Rydberg blockade on an 8×7 array, at detuning Δ = −1

56 atoms sit on a square grid of spacing 1:
  1  2  3  4  5  6  7
  8  9 10 11 12 13 14
 15 16 17 18 19 20 21
 22 23 24 25 26 27 28
 29 30 31 32 33 34 35
 36 37 38 39 40 41 42
 43 44 45 46 47 48 49
 50 51 52 53 54 55 56
A radius of 1.2 blockades 97 pairs. No such pair may be doubly excited. In units of half the Rabi frequency, H = −Σ σˣᵢ − Δk on the allowed configurations, where k counts excited atoms and Δ = −1. Bound the lowest energy E₀.

Bounds, including those on Hψ/ψ, ⟨k⟩ and the cliques' levels, are rounded outwards (lower ones down, upper ones up). Widths come from the printed bounds.

Keeping the blockade only inside the cliques {1,8}, {2,3}, {4,5}, {6,13}, {7,14}, {9,10}, {11,12}, {15,22}, {16,17}, {18,19}, {20,21}, {23,30}, {24,31}, {25,32}, {26,27}, {28,35}, {29,36}, {33,34}, {37,44}, {38,45}, {39,40}, {41,42}, {43,50}, {46,53}, {47,54}, {48,49}, {51,52}, {55,56} enlarges the space, which can only lower the energy. Each clique is then a superatom whose drive grows as √size, with lowest level −(−1 + √(1 + 4×2))/2 = −1, so E₀ ≥ −28×1 = −28. Keeping it inside the larger parts {1…18}, {19…37} and {38…56}, with 3249, 5364 and 4899 states, certified diagonalization gives E₀ ≥ −7.445 − 7.903 − 7.825 = −23.173.

Off-diagonal elements are ≤ 0, so E₀ ≥ min Hψ/ψ for any ψ > 0 (Barta). The N(k) configurations with k excitations leave at most F(k) atoms free to be excited. Take ψ = 0.5ᵏ. Then Hψ/ψ (last column) is lowest for an excited set that leaves the most free:
k | N | F | −k/0.5 + k − 0.5F ≥
0 | 1 | 56 | −28
1 | 56 | 53 | −27.5
2 | 1443 | 50 | −27
3 | 22,732 | 48 | −27
4 | 245,378 | 46 | −27
5 | 1,928,358 | 43 | −26.5
6 | 11,445,674 | 41 | −26.5
7 | 52,550,366 | 39 | −26.5
8 | 189,681,689 | 37 | −26.5
9 | 544,326,536 | 35 | −26.5
10 | 1,251,624,393 | 33 | −26.5
11 | 2,318,651,470 | 31 | −26.5
12 | 3,473,684,207 | 29 | −26.5
13 | 4,219,885,166 | 27 | −26.5
14 | 4,165,249,968 | 25 | −26.5
15 | 3,346,416,912 | 23 | −26.5
16 | 2,192,599,064 | 21 | −26.5
17 | 1,174,566,340 | 19 | −26.5
18 | 516,259,983 | 17 | −26.5
19 | 187,078,734 | 15 | −26.5
20 | 56,230,556 | 13 | −26.5
21 | 14,111,434 | 11 | −26.5
22 | 2,973,391 | 10 | −27
23 | 527,264 | 8 | −27
24 | 78,338 | 6 | −27
25 | 9568 | 4 | −27
26 | 912 | 3 | −27.5
27 | 60 | 1 | −27.5
28 | 2 | 0 | −28
So this ψ gives E₀ ≥ −28.00. From above, ψ = 0.4ᵏ weights the rows by N×0.16ᵏ, mostly k = 2 (3.8%), k = 3 (9.6%), k = 4 (16.5%), k = 5 (20.8%), k = 6 (19.7%), k = 7 (14.5%), k = 8 (8.4%), k = 9 (3.8%) and k = 10 (1.4%). The unrounded weights give ⟨k⟩ ≥ 5.484, so E₀ ≤ −(−1 + 2/0.4)⟨k⟩ ≤ −21.93.

Now let ψ be any function of k. Barta gives E₀ ≥ −26.52 if every ratio r(k) = ψ(k+1)/ψ(k) has F(k)r(k) ≤ 26.52 + k − k/r(k−1). Rounding each down:
  r(0) = 26.52/56 → 0.4735
  r(1) = (26.52 + 1 − 1/0.4735)/53 → 0.4793
  r(2) = (26.52 + 2 − 2/0.4793)/50 → 0.4869
  r(3) = (26.52 + 3 − 3/0.4869)/48 → 0.4866
  then 0.4847, 0.4931, 0.4963, 0.4978, 0.4986, 0.4991, 0.4995, 0.4999, 0.5005, 0.5017, 0.5045, 0.5125, 0.5381, 0.6277, 0.9319, 1.6754, 2.6601, 3.6023, 4.2412, 5.5121, 7.6943, 12.0677, 16.7884, 51.9117
and finally 26.52 + 28 − 28/51.9117 ≈ 54 ≥ 0. This is a tridiagonal eigenproblem with squared off-diagonals (k+1)F(k) = 56, 106, 150, 192, 230, 258, 287, 312, 333, 350, 363, 372, 377, 378, 375, 368, 357, 342, 323, 300, 273, 242, 230, 192, 150, 104, 81, 28. Rayleigh's upper bound replaces F(k) by its mean (k+1)N(k+1)/N(k), giving 56, 103, 142, 173, 196, 214, 225, 231, 232, 230, 224, 216, 205, 193, 181, 168, 155, 142, 131, 120, 111, 102, 93.8, 85.6, 76.3, 64.4, 48.0, 26.1.

Barta's and Rayleigh's bounds, each optimized separately, with parameters counted after symmetry and widths relative to the 21.96 that driving provably gains:
  ψ(k), from the two tridiagonal eigenvalues (28 parameters, 0.1 s): [−26.52, −21.96], 21%
The larger parts do better from below, and narrow that to [−23.173, −21.96], 5.5%.

Elsewhere ψ(k) gives [−12.20, −11.47] at Δ = −4, [−37.48, −29.10] at Δ = 0, [−73.15, −65.33] at Δ = 2 and [−561.45, −561.29] at Δ = 20. For large Δ the ends approach −28Δ − 28/Δ and −28Δ − 26.1/Δ.